A moment hierarchy for Cr₁₀ as a ring of 10 with second-neighbour bonds

All 10 sites are Cr³⁺ (s = 3/2). H = Σ J Sᵢ·Sⱼ over 20 bonds (model values, cm⁻¹):
J = 12 on 1–3, 1–9, 2–4, 2–10, 3–5, 4–6, 5–7, 6–8, 7–9, 8–10
J = 10 on 1–2, 1–10, 2–3, 3–4, 4–5, 5–6, 6–7, 7–8, 8–9, 9–10
It has 1,048,576 states and 20 site symmetries. Enclose its ground-state energy E₀.

Bounds are rounded outwards (lower ones down, upper ones up), and μ is rounded up. Gaps and percentages come from the printed bounds.

Luttinger–Tisza. The matrix J has det(x − J) = (x − 4)(x − 44)(x² + 2x − 604)²(x² + 22x + 116)². Its lowest eigenvalue is about −25.597 (2-fold), so J + μ ⪰ 0 for μ = 25.6. Then H + ½Σ μSᵢ² is a sum of squares, and E₀ ≥ −½Σ μ s(s+1) = −½(10×25.6×3.75) ≥ −480.00. With s² instead, unentangled states have ⟨H⟩ ≥ −288.00.

Or split H into solvable pieces and their symmetry images, and add up the minima. S(A) sums the spins on the sites A:
  3.5 S₁·S(3,9) ≥ −3.5×(3/2)×(3 + 1) = −21 [10 images]
  2.5 S(1,2,3)² ≥ 2.5×(1/2)×(3/2) = 1.875 [10 images]
Pairs in several pieces get their full J: 2×5 = 10 on 1–2; 5 + 2×3.5 = 12 on 1–3 (and pairs equivalent by symmetry). Subtract the squares' s(s+1) terms, 75×3.75 = 281.25. So E₀ ≥ −10×21 + 10×1.875 − 281.25 = −472.5. Luttinger–Tisza's optimum would make 2.5 S(1,2,3)² ≈ 1.37, below its minimum.

From above, couple spins of sizes a and b to c (a ⊗ b → c), step by step. In a coupled state Sᵢ acts as gᵢS(A) (projection theorem), with g = 1 at first. Joining A to B adds the energy K times the product S(A)·S(B), where K = Σ J gᵢgⱼ over the bonds between them:
  Align S(2,9) to 3: g = 1/2.
  Align S(3,7) to 3: g = 1/2.
  Align S(4,8) to 3: g = 1/2.
  S(3,7) with S₅, 3 ⊗ 3/2 → 3/2: product (3.75 − 12 − 3.75)/2 = −6, K = 2×12×(1/2) = 12, energy −72; g scales by (12 − 6)/3.75 = 8/5 and −3/5.
  S(3,5,7) with S₁₀, 3/2 ⊗ 3/2 → 3: product (12 − 3.75 − 3.75)/2 = 2.25, K = 0, energy 0; g scales by 1/2 and 1/2.
  S(2,9) with S(3,5,7,10), 3 ⊗ 3 → 3: product (12 − 12 − 12)/2 = −6, K = 10×(2/5)×(1/2) + 12×(1/2)×(1/2) + 12×(2/5)×(1/2) + 10×(1/2)×(1/2) = 9.9, energy −59.4; g scales by 1/2 and 1/2.
  S₁ with S(2,3,5,7,9,10), 3/2 ⊗ 3 → 3/2: product (3.75 − 3.75 − 12)/2 = −6, K = 2×10×(1/4) + 12×(1/5) + 12×(1/4) = 10.4, energy −62.4; g scales by (3.75 − 6)/3.75 = −3/5 and 8/5.
  S(4,8) with S₆, 3 ⊗ 3/2 → 3/2: product (3.75 − 12 − 3.75)/2 = −6, K = 2×12×(1/2) = 12, energy −72; g scales by (12 − 6)/3.75 = 8/5 and −3/5.
  S(1,2,3,5,7,9,10) with S(4,6,8), 3/2 ⊗ 3/2 → 0: product (0 − 3.75 − 3.75)/2 = −3.75, K = 2×12×(2/5)×(4/5) + 2×10×(8/25)×(4/5) + 10×(−6/25)×(4/5) + 10×(−3/5)×(−6/25) + 10×(−3/5)×(8/25) + 10×(2/5)×(4/5) = 13.6, energy −51.
So E₀ ≤ −2×72 − 59.4 − 62.4 − 51 = −316.8, with S = 0.

Matrix-product states of spin 0 keeping 10, 30, 100 and 155 multiplets (2 s) certify E₀ ≤ −354.90, −362.58, −363.00 and −363.00. From below, minimize ⟨H⟩ over moments that obey ⟨O†O⟩ ≥ 0 for O in a growing span of operators, and two commutator conditions that any ground state meets. Quadratics are Sᵢ·Sⱼ, Sᵢ×Sⱼ and the symmetric traceless tensors SᵢᵃSⱼᵇ (also with i = j). Gaps are relative to the best trial energy, −363.00:
  the identity and the 10 spins, which is Luttinger–Tisza with the best μ (5 moments, <0.1 s): E₀ ≥ −479.94, gap 32%
  + quadratics on the 20 bonds (51 moments, <0.1 s): E₀ ≥ −376.76, gap 3.8%
  + quadratics on 40 pairs within distance 2 (76 moments, 0.1 s): E₀ ≥ −372.47, gap 2.6%
  + quadratics on all 45 pairs (76 moments, 0.1 s): E₀ ≥ −371.89, gap 2.4%
  + ⟨[H, Sᵢ·Sⱼ×Sₖ]⟩ = 0 (76 moments, <0.1 s): E₀ ≥ −371.78, gap 2.4%
  + ⟨[O†, [H, O]]⟩ ≥ 0 (76 moments, 0.3 s): E₀ ≥ −369.37, gap 1.8%
  + Sᵢ(Sⱼ·Sₖ) and Sᵢ·Sⱼ×Sₖ on connected sites (517 moments, 1 s): E₀ ≥ −364.31, gap 0.36%
So −36.431 ≤ E₀/10 ≤ −36.300. Entanglement gains at least −288 + 363 = 75 cm⁻¹, and the enclosure's width, 1.31, is 1.7% of that.

The quadratics gain 108.05 in reaching −371.89. That bound falls to −382.23 (10% of the gain lost) without Sᵢ·Sⱼ, falls to −438.74 (62% of the gain lost) without Sᵢ×Sⱼ and falls to −372.46 (under 1% of the gain lost) without the tensors.

Uncertified mean ⟨Sᵢ·Sⱼ⟩ in the last relaxation (trial state in brackets):
  distance 1: −0.83 (−0.83) on 10 pairs like 1–2, −2.35 (−2.33) on 10 pairs like 1–3
  distance 2: 1.65 (1.65) on 10 pairs like 1–4, 0.66 (0.66) on 10 pairs like 1–5
  distance 3: −2.02 (−2.04) on 5 pairs like 1–6
The pieces' gap of 30% arises as the trial state's unrounded correlations give 3.5 S₁·S(3,9) ≈ −16.3 against −21 and 2.5 S(1,2,3)² ≈ 8.1 against 1.875.

With ⟨H⟩ at most the trial energy, quadratics and commutators certify that in any ground state ⟨Sᵢ·Sⱼ⟩, averaged over the 10 pairs like 1–2, is in [−0.98, −0.69], out of [−3.75, 2.25]. Likewise S(S+1) ≤ 2, so the total spin is at most 1.